Raising a lower bound with dressed operators: 8 electrons in 7 orbitals of Ti(O)H⁻ with its Ti–H bond stretched to 3.65 Å

Ti(O)H⁻, bent to 120°, with its Ti–H bond stretched from 1.73 to 3.65 Å. It lies in the xy plane. Bond lengths in Å: Ti–O 1.64. We keep 8 electrons in 7 atom-centred combinations of ROHF/def2-SVP orbitals of the triplet, and freeze the other 24. They are 1 = d(Ti→O), 2 = sp(O→Ti), 3 = dxy(Ti), 4 = p(O), 5 = s(Ti), 6 = s(H), 7 = dxz(Ti).

Let a_p and b_p remove an up and a down electron from orbital p, and E_pq = a_p†a_q + b_p†b_q. Then H = Σ h_pq E_pq + ½ Σ (pq|rs) (E_pq E_rs − δ_qr E_ps) is defined by these rounded integrals, with h_pq = h_qp and (pq|rs) = (qp|rs) = (rs|pq). Any others are set to zero. That can drop small repulsion integrals. With that and the rounding, this H is only a model of the active space. Energies are in millihartree.
h11 = −2497, h22 = −3393, h33 = −2403, h44 = −2892, h55 = −1622, h66 = −1311, h77 = −2379, h12 = 364, h13 = −6, h14 = 5, h15 = −133, h16 = −9, h23 = −10, h24 = 3, h25 = −106, h26 = −23, h34 = 99, h35 = 112, h36 = −44, h45 = 45, h46 = −31, h56 = 22
(11|11) = 670, (11|22) = 404, (11|33) = 605, (11|44) = 325, (11|55) = 317, (11|66) = 156, (11|77) = 605, (22|22) = 927, (22|33) = 371, (22|44) = 716, (22|55) = 226, (22|66) = 127, (22|77) = 346, (33|33) = 617, (33|44) = 313, (33|55) = 318, (33|66) = 158, (33|77) = 597, (44|44) = 733, (44|55) = 209, (44|66) = 123, (44|77) = 295, (55|55) = 274, (55|66) = 145, (55|77) = 322, (66|66) = 465, (66|77) = 156, (77|77) = 679
(12|12) = 14, (13|13) = 21, (14|14) = 3, (15|15) = 14, (17|17) = 25, (23|23) = 4, (24|24) = 67, (34|34) = 7, (35|35) = 15, (37|37) = 25, (45|45) = 4, (56|56) = 6, (57|57) = 10
(11|15) = 49, (11|16) = 8, (11|25) = 13, (11|34) = 18, (11|35) = −35, (11|36) = 16, (11|45) = −3, (11|56) = −16, (22|12) = −54, (22|15) = 24, (22|16) = 4, (22|23) = 5, (22|25) = 19, (22|26) = 12, (22|34) = −12, (22|35) = −24, (22|36) = 12, (22|45) = −22, (22|46) = 17, (22|56) = −13, (33|15) = 43, (33|16) = 7, (33|25) = 13, (33|34) = 19, (33|35) = −34, (33|36) = 16, (33|56) = −17, (44|12) = −29, (44|14) = −3, (44|15) = 17, (44|23) = 4, (44|25) = 18, (44|26) = 8, (44|34) = −8, (44|35) = −20, (44|36) = 10, (44|45) = −24, (44|46) = 19, (44|56) = −12, (55|12) = 4, (55|15) = 9, (55|24) = 4, (55|25) = 3, (55|34) = 8, (55|45) = 6, (55|56) = −15, (66|34) = 3, (66|35) = −7, (66|36) = 3, (66|45) = −5, (66|46) = 4, (66|56) = 22, (77|12) = 8, (77|15) = 49, (77|16) = 6, (77|25) = 15, (77|34) = 20, (77|35) = −33, (77|36) = 16, (77|56) = −18
(12|34) = 6, (13|24) = 8, (14|23) = 3, (14|24) = −8, (15|25) = 4, (15|35) = −6, (15|36) = 3, (17|27) = 3, (17|57) = 6, (23|24) = −8, (24|45) = 3, (35|36) = −3, (35|56) = −3, (45|56) = −3

E₀ is the lowest energy of this finite-basis H for 8 electrons with total spin 1. ⟨H⟩ is linear in the moments γ_pq = ⟨E_pq⟩ and Γ(pq|rs) = ⟨E_pq E_rs⟩ − δ_qr γ_ps, the spin-free one- and two-electron reduced density matrices (RDMs). As H is real, we can take the state to be real, with γ_pq = γ_qp and Γ(pq|rs) = Γ(rs|pq) = Γ(qp|sr). Minimizing ⟨H⟩ over all values of the moments that meet a chosen set of necessary conditions is a semidefinite program, and gives a lower bound (the variational 2-RDM method, or bootstrap).

Our operators are the excitations E_pq, the triplet excitations M_pq = √6 b_p†a_q, the singlet pairs S_pq = b_q a_p + b_p a_q, the triplet pairs T_pq = √6 a_q a_p, the hole pairs S† and T†, and c_p = √2 a_p and c†. The square roots only clear fractions. Averaging a state over all directions of its spin leaves γ and Γ unchanged, so we always do so, for trial states too. Then γ and Γ determine the averages of our operators' products. Normal ordering gives
⟨E_pq†E_rs⟩ = δ_pr γ_qs + Γ(qp|rs)
⟨M_pq†M_rs⟩ = 3δ_pr γ_qs − Γ(qp|rs) − 2Γ(qs|rp)

The N-representability conditions that we impose are:
- Sum rules, two for the number of electrons and one for the total spin: Σ γ_pp = 8, Σ_r Γ(pq|rr) = 7γ_pq and Σ Γ(pq|qp) = −20.
- Box bounds: 0 ≤ γ_pp ≤ 2, 0 ≤ Γ(pp|qq) ≤ 4, and any other γ is within ±1 and Γ within ±2.
- ⟨A†A⟩ ≥ 0 for each single operator A above.
- The square O†O has ⟨O†O⟩ ≥ 0 for every real combination O of the operators in a chosen basis, so that their moment matrix ⟨A†B⟩ is positive semidefinite. It has a block for each type of operator, and the constant 1 counts as type E. Complete blocks give the P (S, T), Q (S†, T†) and G (E, M) conditions.

This H is small enough to diagonalize, so we do that first. To make a trial state, we take the main kets of the exact lowest state, and optimize and round their amplitudes. This trial state, which we don't normalize, gives an upper bound. In its kets, pq creates the singlet pair a_p†b_q† + a_q†b_p†, pp creates a_p†b_p†, and a lone p creates a_p†.
ψ = 100|22 44 66 5 7⟩ − 79|12 44 66 5 7⟩ − 76|22 34 66 5 7⟩ − 45|22 44 55 6 7⟩ + 36|11 44 66 5 7⟩ + 35|12 34 66 5 7⟩ + 34|22 44 66 3 7⟩ + 32|12 44 55 6 7⟩ + 29|22 34 55 6 7⟩ − 22|12 44 66 3 7⟩ + 22|22 44 56 3 7⟩ + 20|22 33 66 5 7⟩ + 16|22 33 66 4 7⟩ − 14|11 44 55 6 7⟩ − 13|12 34 55 6 7⟩ − 13|12 44 56 3 7⟩ − 11|11 34 66 5 7⟩ − 11|22 55 66 4 7⟩ + 9|11 44 66 3 7⟩ + 9|22 33 56 4 7⟩ + 9|22 35 44 6 7⟩ − 8|22 33 55 6 7⟩ − 7|12 33 66 4 7⟩ − 7|12 33 66 5 7⟩ + 7|22 44 66 1 7⟩ − 6|22 35 66 4 7⟩ + 6|22 37 66 4 5⟩ − 6|44 55 66 2 7⟩ + 5|11 44 56 3 7⟩ − 5|12 35 44 6 7⟩ + 5|22 44 55 3 7⟩ + 4|11 34 55 6 7⟩ − 4|12 33 56 4 7⟩ − 4|12 37 66 4 5⟩ + 4|12 55 66 4 7⟩ + 4|22 33 45 6 7⟩ + 4|34 55 66 2 7⟩ + 4|44 55 66 1 7⟩ + 3|11 44 66 2 7⟩ − 3|12 44 55 3 7⟩ − 3|14 22 66 5 7⟩ − 3|16 22 44 5 7⟩ + 3|17 44 66 2 5⟩ − 3|22 37 55 4 6⟩ + 3|25 44 66 3 7⟩ − 2|11 26 44 5 7⟩ + 2|11 33 66 4 7⟩ + 2|11 33 66 5 7⟩ + 2|11 35 44 6 7⟩ + 2|12 33 55 6 7⟩ + 2|12 35 66 4 7⟩ − 2|15 44 66 2 7⟩ + 2|16 22 34 5 7⟩ + 2|22 33 44 6 7⟩ + 2|22 33 55 4 7⟩ + 2|22 36 55 4 7⟩ − 2|34 55 66 1 7⟩ − |11 24 66 5 7⟩ + |11 26 34 5 7⟩ + |11 33 56 4 7⟩ − |12 33 44 6 7⟩ − |12 33 45 6 7⟩ + |12 37 55 4 6⟩ + |13 47 66 2 5⟩ − |15 44 66 3 7⟩ + |17 24 66 3 5⟩
Its energy is U ≈ −10869.945, and its correlation energy, counted from the determinant of its most occupied natural orbitals, is 39. The orbitals hold 0.50, 1.50, 0.46, 1.63, 1.08, 1.83 and 1.00 electrons. By the gap we mean U minus the lower bound, and by a gain or loss a rise or fall of the lower bound. We also solve with complete blocks beforehand, and use that bound and E₀ to judge our progress and decide when to stop.

We start with these operators in the basis:
Complete blocks: S, S†, T, T†
The bound is then −11134.4.

The solver's cost grows with the size of the moment matrix, so here we add dressed operators: fixed combinations of up to 4 terms, each of which takes only one row. To find candidates, we take the matrix that each block would have if it were complete, as 1 − θ times its value at the minimizer plus θ times its value in ψ. We search it for small submatrices with a negative eigenvalue, and round the lowest eigenvectors of the most promising. There are three ways to use each: imposing only its own square, adding it to the basis as one operator, so that it can mix with the others in its block, and adding each of its terms separately. Each way includes the one before. At each step we try each candidate as one operator, and keep the one that gains most. Afterwards we compare the three ways for the winner and a random sample of the others. Choices are made before rounding, and ties or very near ties are broken arbitrarily. Gains, losses and computed bounds follow from the rounded gaps, so a very small gain or loss shows as zero. Moments, matrix entries, weights and other diagnostics are each rounded from unrounded values, so they can disagree in the last digits, or show as zero when small. Numbers are computed in floating point unless they are called proved. Proved bounds are rounded outwards, and the windows between them come from the printed numbers, as do percentages. By the minimizer we mean the optimal moments, taken near their analytic centre if they aren't unique.

The dual solution is a certificate: it writes ⟨H⟩ as the bound plus nonnegative terms, such as weighted squares. A term's slack is its value in ψ, so the slacks add up to the gap and show where the bound, or ψ, falls short. In a tight certificate, an operator's square can therefore have a large weight only if the operator nearly annihilates ψ. A certificate's split into squares isn't unique, so squares that we quote in different places can come from different splits. If a square averages to −v at the minimizer, forcing it up to zero should raise the bound by about kv²/2, where k is its stiffness. A new operator often gains more than that, since it allows other squares too. One extra solve gives the stiffness of every square: 1/k = gᵀ(∇²Φ)⁻¹g, where g is the gradient of that average with respect to the independent moments, and Φ = −μ Σ log det is the interior-point solver's barrier, summed over the blocks and scalar inequalities, at the central path's point with μ = gap/200.

Step 1. The gap is 264.5. We try 9 candidates, and show 5.
Terms with most slack, taking at most one from each block: the square of T24† + 0.48 T13† − 0.4 T23† − 0.18 T14† + … with weight 83 has 40; the square of S33† − 0.8 S34† − 0.68 S13† + 0.66 S44† + … with weight 14 has 20.
The off-diagonal moments that lower the minimizer's energy most, relative to ψ, are Γ(56|77) = 0.91 (0.38 in ψ; coefficient −36 in ⟨H⟩, counting every term with this moment), γ35 = 0.09 (0.16 in ψ; coefficient 224 in ⟨H⟩) and Γ(12|44) = −1.10 (−1.39 in ψ; coefficient −58 in ⟨H⟩).
The minimizer has Γ(22|44) = 1.14 (2.37 in ψ) and Γ(22|33) = 1.61 (0.76 in ψ). For A = E77, B = E22, C = E33 and D = E44,
⟨A†A⟩ = γ77 + Γ(77|77) = 1
⟨A†B⟩ = Γ(22|77) = 2, ⟨B†B⟩ = γ22 + Γ(22|22) = 2.12
⟨A†C⟩ = Γ(33|77) = 0.15, ⟨B†C⟩ = Γ(22|33) = 1.61, ⟨C†C⟩ = γ33 + Γ(33|33) = 0.92
⟨A†D⟩ = Γ(44|77) = 2, ⟨B†D⟩ = Γ(22|44) = 1.14, ⟨C†D⟩ = Γ(33|44) = 0.91, ⟨D†D⟩ = γ44 + Γ(44|44) = 1.56
So O = A − 0.7B + 0.6C − 0.6D has ⟨O†O⟩ = −3.1, against 1.0 in ψ.
θ | O | ⟨O†O⟩ | in ψ | k | kv²/2 | gain from its square | as one operator | as separate terms
0 | E77 − 0.7 E22 + 0.6 E33 − 0.6 E44 | −3.1 | 1.0 | 34 | 163 | 105.3 | 105.3 | 130.6
0.7 | E77 − 0.5 E21 − 0.5 E22 − 0.5 E44 | −1.9 | 0.05 | 64 | 116 | 81.2 | 81.2 | 82.5
0.7 | E77 − 0.8 E44 + 0.5 E11 | −1.9 | 0.19 | 50 | 90 | 73.6 | 73.6 | 84.0
0 | E77 − 0.6 E44 − 0.4 E22 | −1.6 | 0.44 | 66 | 84 | 58.9 | 58.9 | 67.7
0.7 | M61 − 0.7 M51 − 0.4 M52 + 0.3 M62 | −0.67 | 0.085 | 4.9 | 1.1 | 1.6 | 1.6 | 2.0
We keep E77 − 0.7 E22 + 0.6 E33 − 0.6 E44. To see why E77 and E44 go together, note that E77|12 44 66 5 7⟩ = 0.5 E44|12 44 66 5 7⟩. So this ket of ψ is annihilated by E77 − 0.5 E44. Its square averages to 0.10 in ψ, against 1.0 for E77 alone.

Step 2. The gap is 159.2. We try 7 candidates, and show 6.
Off the diagonal, the energy is lowered most by γ15 = 0.14 (−0.01 in ψ; coefficient −266 in ⟨H⟩), γ25 = 0.16 (0.05 in ψ; coefficient −212 in ⟨H⟩), γ35 = 0.07 (0.16 in ψ; coefficient 224 in ⟨H⟩) and Γ(15|77) = −0.12 (−0.01 in ψ; coefficient 98 in ⟨H⟩).
The minimizer has Γ(66|66) = 1.06 (1.67 in ψ) and Γ(11|66) = 1.19 (0.91 in ψ). For A = E77, B = E66, C = E11 and D = E61,
⟨A†A⟩ = γ77 + Γ(77|77) = 0.89
⟨A†B⟩ = Γ(66|77) = 1.57, ⟨B†B⟩ = γ66 + Γ(66|66) = 2.59
⟨A†C⟩ = Γ(11|77) = 0.27, ⟨B†C⟩ = Γ(11|66) = 1.19, ⟨C†C⟩ = γ11 + Γ(11|11) = 0.77
⟨A†D⟩ = Γ(16|77) = −0.10, ⟨B†D⟩ = γ16 + Γ(16|66) = 0.28, ⟨C†D⟩ = Γ(11|16) = 0.02, ⟨D†D⟩ = γ11 + Γ(16|61) = 0.11
So O = A − 0.9B + 0.7C + 0.7D has ⟨O†O⟩ = −1.0, against 0.40 in ψ.
θ | O | ⟨O†O⟩ | in ψ | k | kv²/2 | gain from its square | as one operator | as separate terms
0 | E44 − 0.9 E11 − 0.7 E77 + 0.5 E43 | −1.3 | 0.25 | 29 | 25 | 27.3 | 35.6 | 68.7
0 | E11 − E44 + 0.9 E77 | −1.1 | 0.50 | 24 | 15 | 19.4 | 27.9 | 44.2
0.7 | E44 − 0.8 E77 − 0.7 E11 + 0.7 E43 | −1.3 | 0.13 | 27 | 23 | 22.1 | 34.4 | 68.7
0 | E11 − 0.9 E44 − 0.7 E43 | −0.73 | 0.45 | 39 | 10 | 10.5 | 22.8 | 65.9
0 | E77 − 0.9 E66 + 0.7 E11 + 0.7 E61 | −1.0 | 0.40 | 15 | 7.5 | 9.2 | 24.5 | 54.0
0.7 | M67 + 0.5 M57 | −0.21 | 0.031 | 11 | 0.2 | 0.6 | 0.6 | 1.3
We keep E44 − 0.9 E11 − 0.7 E77 + 0.5 E43. The operator E43 + 0.5 E44 takes an electron from the antibonding combination of dxy(Ti) and p(O), φ3 + 0.5φ4 (where φ_p is orbital p), which holds only 0.13 electrons. So its square averages to only 0.10 in ψ, against 0.70 for E43 alone.

Step 3. The gap is 123.6. We try 9 candidates, and show 5.
Terms with most slack: the square of E77 − 0.89 E44 − 0.46 E22 + 0.45 E11 + … with weight 57 has 40; the square of T24† − 0.33 T23† + 0.21 T13† − 0.1 T14† + … with weight 113 has 13.
The minimizer has Γ(66|66) = 0.95 (1.67 in ψ), γ66 = 1.47 (1.83 in ψ), γ77 = 0.89 (1.00 in ψ), Γ(66|77) = 1.78 and Γ(77|77) = 0.00. For O = E77 − 0.7 E66,
⟨O†O⟩ = [γ77 + Γ(77|77)] + 0.49[γ66 + Γ(66|66)] − 1.4Γ(66|77) = 0.89 + 1.19 − 2.49 = −0.41, against 0.15 in ψ.
θ | O | ⟨O†O⟩ | in ψ | k | kv²/2 | gain from its square | as one operator | as separate terms
0 | E77 − 0.9 E66 + 0.5 E11 − 0.4 E63 | −1.1 | 0.30 | 16 | 10 | 8.3 | 12.8 | 25.2
0 | E77 − 0.7 E66 | −0.41 | 0.15 | 30 | 2.5 | 2.9 | 7.0 | 10.7
0.7 | E77 − 0.6 E66 − 0.3 E63 − 0.2 E56 | −0.61 | 0.023 | 32 | 6.0 | 6.3 | 8.0 | 13.9
0 | E22 − E33 − 0.8 E77 | −0.80 | 0.54 | 60 | 19 | 16.5 | 30.7 | 32.3
0 | M67 + 0.4 M57 | −0.29 | 0.016 | 15 | 0.6 | 1.6 | 1.6 | 1.6
We keep E22 − E33 − 0.8 E77. Note that E77|22 34 66 5 7⟩ = 0.5 E22|22 34 66 5 7⟩. So this ket of ψ is annihilated by E77 − 0.5 E22. Its square averages to 0.14 in ψ, against 1.0 for E77 alone.

Step 4. The gap is 92.9. We try 8 candidates, and show 4.
Off the diagonal, the energy is lowered most by γ35 = 0.06 (0.16 in ψ; coefficient 224 in ⟨H⟩), Γ(15|77) = −0.17 (−0.01 in ψ; coefficient 98 in ⟨H⟩), γ15 = 0.05 (−0.01 in ψ; coefficient −266 in ⟨H⟩) and γ25 = 0.09 (0.05 in ψ; coefficient −212 in ⟨H⟩).
The minimizer has Γ(15|77) = −0.17 (−0.01 in ψ; coefficient 98 in ⟨H⟩), Γ(66|66) = 1.19 (1.67 in ψ), Γ(15|66) = 0.20 (−0.01 in ψ; coefficient 0 in ⟨H⟩), γ11 = 0.58, γ66 = 1.59, γ77 = 1, Γ(15|51) = −0.36, Γ(66|77) = 1.87 and Γ(77|77) = 0. For O = E77 + 0.6 E51 − 0.6 E66,
⟨O†O⟩ = [γ77 + Γ(77|77)] + 0.36[γ11 + Γ(15|51)] + 0.36[γ66 + Γ(66|66)] + 1.2Γ(15|77) − 1.2Γ(66|77) − 0.72Γ(15|66) = 1.00 + 0.08 + 1.00 − 0.20 − 2.24 − 0.14 = −0.50, against 0.13 in ψ.
θ | O | ⟨O†O⟩ | in ψ | k | kv²/2 | gain from its square | as one operator | as separate terms
0 | E77 − 0.7 E66 + 0.5 E51 + 0.5 E61 | −0.72 | 0.18 | 25 | 6.5 | 7.7 | 14.2 | 18.8
0 | E77 + 0.6 E51 − 0.6 E66 | −0.50 | 0.13 | 37 | 4.6 | 6.4 | 11.3 | 16.9
0.7 | E77 + 0.8 E51 − 0.6 E66 + 0.4 E52 | −0.76 | 0.058 | 25 | 7.2 | 9.8 | 13.8 | 19.2
0.7 | E77 − 0.6 E66 − 0.5 E63 | −0.42 | 0.050 | 35 | 3.1 | 4.0 | 6.4 | 13.0
We keep E77 − 0.7 E66 + 0.5 E51 + 0.5 E61. The operator E61 + 0.4 E51 puts an electron into the combination of orbitals φ6 + 0.4φ5, which already holds 1.99 electrons. So its square averages to only 0.0030 in ψ, against 0.041 for E61 alone.

Step 5. The gap is 78.7. We try 11 candidates, and show 5.
The minimizer has Γ(33|44) = 0.78 (0.51 in ψ). For A = M43, B = M33, C = M64 and D = M53,
⟨A†A⟩ = 3γ33 − 2Γ(33|44) − Γ(34|43) = 0.042
⟨A†B⟩ = −3Γ(33|34) = 0.41, ⟨B†B⟩ = 3γ33 − 3Γ(33|33) = 1.78
⟨A†C⟩ = −3Γ(34|64) = −0.08, ⟨B†C⟩ = −Γ(33|46) − 2Γ(34|63) = −0.49, ⟨C†C⟩ = 3γ44 − 2Γ(44|66) − Γ(46|64) = 0.60
⟨A†D⟩ = −2Γ(33|45) − Γ(34|53) = −0.14, ⟨B†D⟩ = −3Γ(33|35) = −0.06, ⟨C†D⟩ = −2Γ(34|65) − Γ(35|64) = 0.56, ⟨D†D⟩ = 3γ33 − 2Γ(33|55) − Γ(35|53) = 1.10
So O = A − 0.3B − 0.3C + 0.2D has ⟨O†O⟩ = −0.10, against 0.017 in ψ.
θ | O | ⟨O†O⟩ | in ψ | k | kv²/2 | gain from its square | as one operator | as separate terms
0 | E22 − E33 + 0.9 E21 | −0.58 | 0.26 | 47 | 7.9 | 9.6 | 31.6 | 37.1
0.7 | E57 + 0.6 E67 + 0.4 E37 − 0.3 E47 | −0.26 | 0.006 | 19 | 0.6 | 1.4 | 1.4 | 2.0
0 | E11 − 0.8 E21 − 0.8 E44 | −0.40 | 0.12 | 110 | 8.8 | 12.7 | 19.4 | 36.4
0 | M43 − 0.3 M33 − 0.3 M64 + 0.2 M53 | −0.10 | 0.017 | 60 | 0.3 | 0.6 | 0.6 | 0.7
0.7 | M43 − 0.3 M33 − 0.12 M65 | −0.058 | 0.012 | 59 | 0.1 | 0.1 | 0.1 | 0.2
We keep E22 − E33 + 0.9 E21. The operator E21 + 0.6 E22 takes an electron from the antibonding combination of d(Ti→O) and sp(O→Ti), φ1 + 0.6φ2, which holds only 0.03 electrons. So its square averages to only 0.065 in ψ, against 0.91 for E21 alone.

Step 6. The gap is 47.1. We try 9 candidates, and show 4.
Terms with most slack: the square of E11 − 0.87 E44 + 0.87 E77 − 0.83 E21 + … with weight 46 has 19.
Off the diagonal, the energy is lowered most by γ35 = 0.06 (0.16 in ψ; coefficient 224 in ⟨H⟩), Γ(22|46) = −0.41 (−0.17 in ψ; coefficient 34 in ⟨H⟩), γ25 = 0.073 (0.048 in ψ; coefficient −212 in ⟨H⟩) and Γ(44|46) = −0.22 (−0.10 in ψ; coefficient 38 in ⟨H⟩).
The minimizer has Γ(44|77) = 1.74 (1.63 in ψ) and γ46 = −0.23 (−0.10 in ψ; coefficient −62 in ⟨H⟩). For A = E77, B = E44 and C = E46,
⟨A†A⟩ = γ77 + Γ(77|77) = 1.00
⟨A†B⟩ = Γ(44|77) = 1.74, ⟨B†B⟩ = γ44 + Γ(44|44) = 2.73
⟨A†C⟩ = Γ(46|77) = −0.06, ⟨B†C⟩ = γ46 + Γ(44|46) = −0.45, ⟨C†C⟩ = γ66 + Γ(46|64) = 0.42
So O = A − 0.7B − 0.4C has ⟨O†O⟩ = −0.24, against 0.17 in ψ.
θ | O | ⟨O†O⟩ | in ψ | k | kv²/2 | gain from its square | as one operator | as separate terms
0 | E77 − 0.7 E53 − 0.6 E44 − 0.4 E46 | −0.44 | 0.26 | 28 | 2.7 | 2.7 | 6.1 | 9.0
0 | E77 − 0.7 E44 − 0.4 E46 | −0.24 | 0.17 | 82 | 2.4 | 2.3 | 8.0 | 8.7
0 | M61 + 0.6 M62 | −0.34 | 0.009 | 13 | 0.8 | 0.7 | 0.7 | 0.7
0.7 | M61 + 0.6 M62 + 0.4 M63 + 0.2 M64 | −0.48 | 0.015 | 6.3 | 0.7 | 0.6 | 0.6 | 0.9
We keep E77 − 0.7 E44 − 0.4 E46.

Step 7. The gap is 39.1. We try 9 candidates, and show 6.
Slack in each block or other part of the certificate, leaving out any that rounds to zero: single operators 0.5, E 16.2, S 4.5, S† 6.0, T 5.4, T† 6.5.
The minimizer has Γ(37|74) = 0.51 (0.38 in ψ; coefficient 0 in ⟨H⟩), Γ(37|73) = −0.42 (−0.32 in ψ; coefficient 25 in ⟨H⟩), γ77 = 1 and Γ(47|74) = −0.69. For O = E47 − 0.8 E37,
⟨O†O⟩ = [γ77 + Γ(47|74)] + 0.64[γ77 + Γ(37|73)] − 1.6Γ(37|74) = 0.310 + 0.371 − 0.816 = −0.135, against 0.069 in ψ.
θ | O | ⟨O†O⟩ | in ψ | k | kv²/2 | gain from its square | as one operator | as separate terms
0 | E57 + 0.8 E37 − 0.8 E47 + 0.4 E67 | −0.43 | 0.036 | 7.6 | 0.7 | 0.6 | 0.6 | 0.9
0.7 | E57 + 0.6 E37 − 0.6 E47 + 0.4 E67 | −0.32 | 0.017 | 13 | 0.7 | 0.7 | 0.7 | 0.9
0 | E57 + 0.3 E37 | −0.075 | 0.0027 | 110 | 0.3 | 0.6 | 0.6 | 0.6
0 | E47 − 0.8 E37 | −0.14 | 0.069 | 27 | 0.3 | 0.2 | 0.2 | 0.2
0 | M61 + 0.6 M62 | −0.21 | 0.009 | 16 | 0.4 | 0.3 | 0.3 | 0.3
0 | M61 − 0.6 M21 + 0.6 M62 − 0.2 M22 | −0.38 | 0.015 | 7.2 | 0.5 | 0.4 | 0.4 | 0.4
We keep E57 + 0.6 E37 − 0.6 E47 + 0.4 E67. The operator E67 + 0.4 E57 puts an electron into the combination of orbitals φ6 + 0.4φ5, which already holds 1.99 electrons. So its square averages to only 0.0028 in ψ, against 0.021 for E67 alone.

Step 8. The gap is 38.4. We try 10 candidates, and show 5.
The minimizer has Γ(12|66) = −1.43 (−1.52 in ψ; coefficient 0 in ⟨H⟩) and Γ(13|46) = 0.08 (−0.01 in ψ; coefficient 0 in ⟨H⟩). For A = M61, B = M62, C = M43 and D = M44,
⟨A†A⟩ = 3γ11 − 2Γ(11|66) − Γ(16|61) = 0.13
⟨A†B⟩ = 3γ12 − 2Γ(12|66) − Γ(16|62) = −0.34, ⟨B†B⟩ = 3γ22 − 2Γ(22|66) − Γ(26|62) = 0.54
⟨A†C⟩ = −2Γ(13|46) − Γ(16|43) = −0.09, ⟨B†C⟩ = −2Γ(23|46) − Γ(26|43) = −0.04, ⟨C†C⟩ = 3γ33 − 2Γ(33|44) − Γ(34|43) = 0.19
⟨A†D⟩ = −2Γ(14|46) − Γ(16|44) = −0.06, ⟨B†D⟩ = −2Γ(24|46) − Γ(26|44) = −0.03, ⟨C†D⟩ = 3γ34 − 3Γ(34|44) = −0.28, ⟨D†D⟩ = 3γ44 − 3Γ(44|44) = 1.21
So O = A + 0.6B + 0.5C + 0.2D has ⟨O†O⟩ = −0.19, against 0.027 in ψ.
θ | O | ⟨O†O⟩ | in ψ | k | kv²/2 | gain from its square | as one operator | as separate terms
0 | E77 − 0.9 E63 − 0.6 E55 − 0.3 E66 | −0.32 | 0.072 | 10 | 0.5 | 0.7 | 1.7 | 3.6
0 | E63 + 0.8 E55 − 0.7 E77 | −0.18 | 0.17 | 10 | 0.2 | 0.3 | 1.9 | 3.2
0 | E41 + 0.4 E42 | −0.053 | 0.0029 | 240 | 0.3 | 0.5 | 0.6 | 0.7
0 | M61 + 0.6 M62 + 0.5 M43 + 0.2 M44 | −0.19 | 0.027 | 12 | 0.2 | 0.3 | 0.3 | 0.3
0.7 | M61 + 0.5 M43 + 0.5 M62 − 0.1 M33 | −0.16 | 0.014 | 15 | 0.2 | 0.3 | 0.3 | 0.3
We keep E63 + 0.8 E55 − 0.7 E77. Note that E77|12 44 66 5 7⟩ = E55|12 44 66 5 7⟩. So this ket of ψ is annihilated by E77 − E55. Its square averages to 0.19 in ψ, against 1.0 for E77 alone.

Step 9. The gap is 36.5. We try 8 candidates, and show 5.
The minimizer has Γ(27|75) = 0.10 (−0.02 in ψ; coefficient 0 in ⟨H⟩), Γ(17|72) = 0.52 (0.43 in ψ; coefficient 6 in ⟨H⟩), Γ(17|71) = −0.38 (−0.27 in ψ; coefficient 25 in ⟨H⟩), γ77 = 1.000, Γ(17|75) = −0.03, Γ(27|72) = −0.62 and Γ(57|75) = −0.93. For O = E27 − 0.8 E17 − 0.7 E57,
⟨O†O⟩ = [γ77 + Γ(27|72)] + 0.64[γ77 + Γ(17|71)] + 0.49[γ77 + Γ(57|75)] − 1.6Γ(17|72) − 1.4Γ(27|75) + 1.12Γ(17|75) = 0.380 + 0.397 + 0.034 − 0.832 − 0.140 − 0.034 = −0.195, against 0.089 in ψ.
θ | O | ⟨O†O⟩ | in ψ | k | kv²/2 | gain from its square | as one operator | as separate terms
0 | E51 + 0.8 E77 + 0.6 E52 − 0.5 E44 | −0.24 | 0.075 | 24 | 0.7 | 0.8 | 1.6 | 3.4
0 | E27 − 0.8 E17 − 0.7 E57 | −0.20 | 0.089 | 17 | 0.3 | 0.5 | 0.5 | 0.5
0 | M61 − 0.6 M21 + 0.6 M62 − 0.2 M22 | −0.19 | 0.015 | 7.1 | 0.1 | 0.1 | 0.1 | 0.1
0.7 | M61 + 0.6 M62 − 0.5 M21 − 0.2 M22 | −0.18 | 0.011 | 8.1 | 0.1 | 0.1 | 0.1 | 0.1
0 | M47 − 0.9 M67 − 0.3 M37 − 0.3 M57 | −0.33 | 0.065 | 4.2 | 0.2 | 0.3 | 0.3 | 0.3
We keep E51 + 0.8 E77 + 0.6 E52 − 0.5 E44. The operator E52 + 1.8 E51 takes an electron from the antibonding combination of sp(O→Ti) and d(Ti→O), φ2 + 1.8φ1, which holds only 0.03 electrons. So its square averages to only 0.053 in ψ, against 0.70 for E52 alone.

Step 10. The gap is 34.9. We try 10 candidates, and show 6.
Terms with most slack: the square of E44 + 0.97 E21 − 0.88 E11 − 0.82 E77 + … with weight 55 has 15.
The minimizer has Γ(23|32) = −0.478 (−0.37 in ψ; coefficient 4 in ⟨H⟩), Γ(13|32) = 0.220 (0.17 in ψ; coefficient 0 in ⟨H⟩), γ33 = 0.551 and Γ(13|31) = −0.11. For O = E23 − 0.5 E13,
⟨O†O⟩ = [γ33 + Γ(23|32)] + 0.25[γ33 + Γ(13|31)] − Γ(13|32) = 0.073 + 0.110 − 0.220 = −0.037, against 0.0038 in ψ.
θ | O | ⟨O†O⟩ | in ψ | k | kv²/2 | gain from its square | as one operator | as separate terms
0 | E23 − 0.5 E13 | −0.037 | 0.0038 | 320 | 0.2 | 0.2 | 0.3 | 0.6
0.7 | E53 + 0.4 E54 + 0.3 E43 + 0.1 E34 | −0.15 | 0.026 | 51 | 0.6 | 0.6 | 0.7 | 8.3
0 | E53 + 0.3 E54 − 0.3 E65 | −0.10 | 0.044 | 77 | 0.4 | 0.3 | 0.9 | 2.4
0 | E77 − 0.4 E66 − 0.2 E44 | −0.047 | 0.034 | 210 | 0.2 | 0.3 | 2.4 | 3.3
0 | M61 − 0.8 M21 + 0.5 M62 − 0.3 M22 | −0.26 | 0.014 | 6.2 | 0.2 | 0.2 | 0.2 | 0.2
0.7 | M61 − 0.7 M21 + 0.5 M62 − 0.3 M22 | −0.24 | 0.011 | 7.2 | 0.2 | 0.2 | 0.2 | 0.2
We keep E77 − 0.4 E66 − 0.2 E44. Note that E77|12 44 66 5 7⟩ = 0.5 E66|12 44 66 5 7⟩. So this ket of ψ is annihilated by E77 − 0.5 E66. Its square averages to 0.042 in ψ, against 1.0 for E77 alone.

Step 11. The gap is 32.5. We try 10 candidates, and show 5.
Off the diagonal, the energy is lowered most by γ35 = 0.130 (0.164 in ψ; coefficient 224 in ⟨H⟩), γ25 = 0.078 (0.048 in ψ; coefficient −212 in ⟨H⟩), Γ(22|45) = 0.36 (0.23 in ψ; coefficient −44 in ⟨H⟩) and Γ(15|33) = −0.06 (−0.01 in ψ; coefficient 86 in ⟨H⟩).
The minimizer has Γ(35|53) = −0.475 (−0.28 in ψ; coefficient 15 in ⟨H⟩), γ33 = 0.545, γ34 = −0.71, γ44 = 1.56, Γ(34|43) = 0.26, Γ(34|53) = −0.23, Γ(34|54) = −0.01, Γ(35|54) = 0.43 and Γ(45|54) = −0.74. For O = E53 + 0.3 E43 + 0.3 E54,
⟨O†O⟩ = [γ33 + Γ(35|53)] + 0.09[γ33 + Γ(34|43)] + 0.09[γ44 + Γ(45|54)] + 0.6Γ(34|53) + 0.6[γ34 + Γ(35|54)] + 0.18Γ(34|54) = 0.070 + 0.072 + 0.074 − 0.138 − 0.168 − 0.002 = −0.092, against 0.031 in ψ.
θ | O | ⟨O†O⟩ | in ψ | k | kv²/2 | gain from its square | as one operator | as separate terms
0 | E41 + 0.4 E42 | −0.044 | 0.0029 | 250 | 0.2 | 0.2 | 0.4 | 0.5
0 | E53 + 0.3 E43 + 0.3 E54 | −0.092 | 0.031 | 70 | 0.3 | 0.4 | 0.6 | 1.6
0 | M61 − 0.8 M21 + 0.6 M62 − 0.3 M22 | −0.12 | 0.016 | 6.4 | <0.1 | 0.1 | 0.1 | 0.1
0 | M61 + 0.6 M62 − 0.2 M21 | −0.044 | 0.018 | 17 | <0.1 | 0.1 | 0.1 | 0.1
0.7 | M61 − 0.7 M21 + 0.6 M62 − 0.3 M22 | −0.11 | 0.012 | 7.3 | <0.1 | 0.1 | 0.1 | 0.1
We keep E53 + 0.3 E43 + 0.3 E54.

Step 12. The gap is 31.9. We try 8 candidates, and show 6.
θ | O | ⟨O†O⟩ | in ψ | k | kv²/2 | gain from its square | as one operator | as separate terms
0 | E42 + 0.9 E31 | −0.069 | 0.013 | 190 | 0.5 | 0.4 | 0.7 | 0.9
0 | E41 − 0.4 E31 | −0.053 | 0.0048 | 280 | 0.4 | 0.5 | 0.7 | 0.8
0 | E41 + 0.9 E23 − 0.4 E13 − 0.4 E31 | −0.13 | 0.008 | 90 | 0.8 | 0.6 | 1.0 | 1.4
0.7 | E23 − 0.5 E13 − 0.1 E63 | −0.058 | 0.0033 | 290 | 0.5 | 0.5 | 0.6 | 1.1
0 | M21 − 0.8 M43 + 0.4 M22 − 0.2 M44 | −0.075 | 0.037 | 34 | 0.1 | 0.1 | 0.1 | 0.1
0.7 | M63 + 0.5 M64 + 0.4 M53 + 0.2 M54 | −0.034 | 0.0068 | 15 | <0.1 | 0.0 | 0.0 | 0.0
We keep E41 + 0.9 E23 − 0.4 E13 − 0.4 E31. Note that E41|12 34 66 5 7⟩ = −E31|12 44 66 5 7⟩. These kets have amplitudes 35 and −79 in ψ, so they cancel in E41 − 0.44 E31. Its square averages to 0.0063 in ψ, against 0.063 for E41 alone.

Step 13. The gap is 30.9. We try 9 candidates, and show 5.
θ | O | ⟨O†O⟩ | in ψ | k | kv²/2 | gain from its square | as one operator | as separate terms
0 | E23 − 0.5 E13 | −0.021 | 0.0038 | 410 | 0.1 | 0.1 | 0.2 | 0.4
0 | E61 + 0.5 E62 + 0.4 E77 − 0.3 E55 | −0.069 | 0.019 | 42 | 0.1 | 0.1 | 0.2 | 1.2
0.7 | E61 + 0.6 E62 + 0.1 E65 | −0.036 | 0.0037 | 49 | <0.1 | 0.0 | 0.3 | 0.6
0 | E27 − 0.8 E17 | −0.051 | 0.055 | 110 | 0.1 | 0.1 | 0.2 | 0.2
0 | M53 + 0.6 M54 − 0.3 M55 + 0.2 M56 | −0.063 | 0.10 | 15 | <0.1 | 0.0 | 0.0 | 0.0
We keep E61 + 0.6 E62 + 0.1 E65.

Step 14. The gap is 30.6. We try 9 candidates, and show 4.
θ | O | ⟨O†O⟩ | in ψ | k | kv²/2 | gain from its square | as one operator | as separate terms
0 | E37 − E47 − 0.9 E67 | −0.16 | 0.10 | 18 | 0.2 | 0.3 | 0.3 | 0.4
0.7 | E67 − 0.5 E37 + 0.4 E47 − 0.3 E57 | −0.060 | 0.014 | 45 | 0.1 | 0.1 | 0.2 | 0.4
0 | E42 + 0.9 E31 + 0.1 E52 | −0.036 | 0.011 | 270 | 0.2 | 0.2 | 0.4 | 0.8
0 | M53 + 0.6 M54 − 0.3 M55 + 0.2 M56 | −0.055 | 0.10 | 17 | <0.1 | 0.0 | 0.0 | 0.0
We keep E42 + 0.9 E31 + 0.1 E52.

With 14 dressed operators, the bound is −10900.1 and the gap is 30.2. We stop here to keep the program small. The operators' squares alone would leave a gap of 98.2, and their separate terms (27 operators) would leave 25.50.
For comparison, a greedy search with up to 14 plain operators picks these, with the gap after each: E22, E33, E44 and E77 → 133.9; E11 → 112.5; E21 → 69.7; E43 and E66 → 45.8; E34 → 38.4; E51 → 33.4; E52 → 30.0; the constant → 26.90; E12 → 22.76; E64 → 19.85.

Completing every block, which gives all of P, Q and G, would leave a gap of 6.09. Adding the T1 and T2 conditions as well, ⟨O†O + OO†⟩ ≥ 0 for every cubic O, would leave 2.355.

The sum-of-squares certificate for the conditions that we chose, rounded to rational numbers and verified in exact arithmetic, proves E₀ ≥ −10900.2. These are some of its main squares:
weight | operator | slack
178 | T24† − 0.31 T14† − 0.11 T23† − 0.06 T25† + … | 1.5
164 | S22† − 0.37 S12† + 0.1 S44† + 0.04 S26† + … | 1.1
76 | E21 + 0.78 E44 − 0.76 E11 − 0.55 E33 + … | 11.2
21 | T23† − 0.84 T14† − 0.18 T13† − 0.09 T25† + … | 0.3
15 | T37 + 0.58 T47 − 0.29 T57 + 0.21 T67 + … | 1.6
14 | S55 − 0.9 S56 − 0.49 S15 − 0.44 S25 + … | 0.6

With the trial state, we have proved −10900.2 ≤ E₀ ≤ −10869.9, a window of 30.3, or 78% of ψ's correlation energy. Our earlier diagonalization gave E₀ ≈ −10871.7, so the lower bound is off by 28.5 and the upper by 1.8.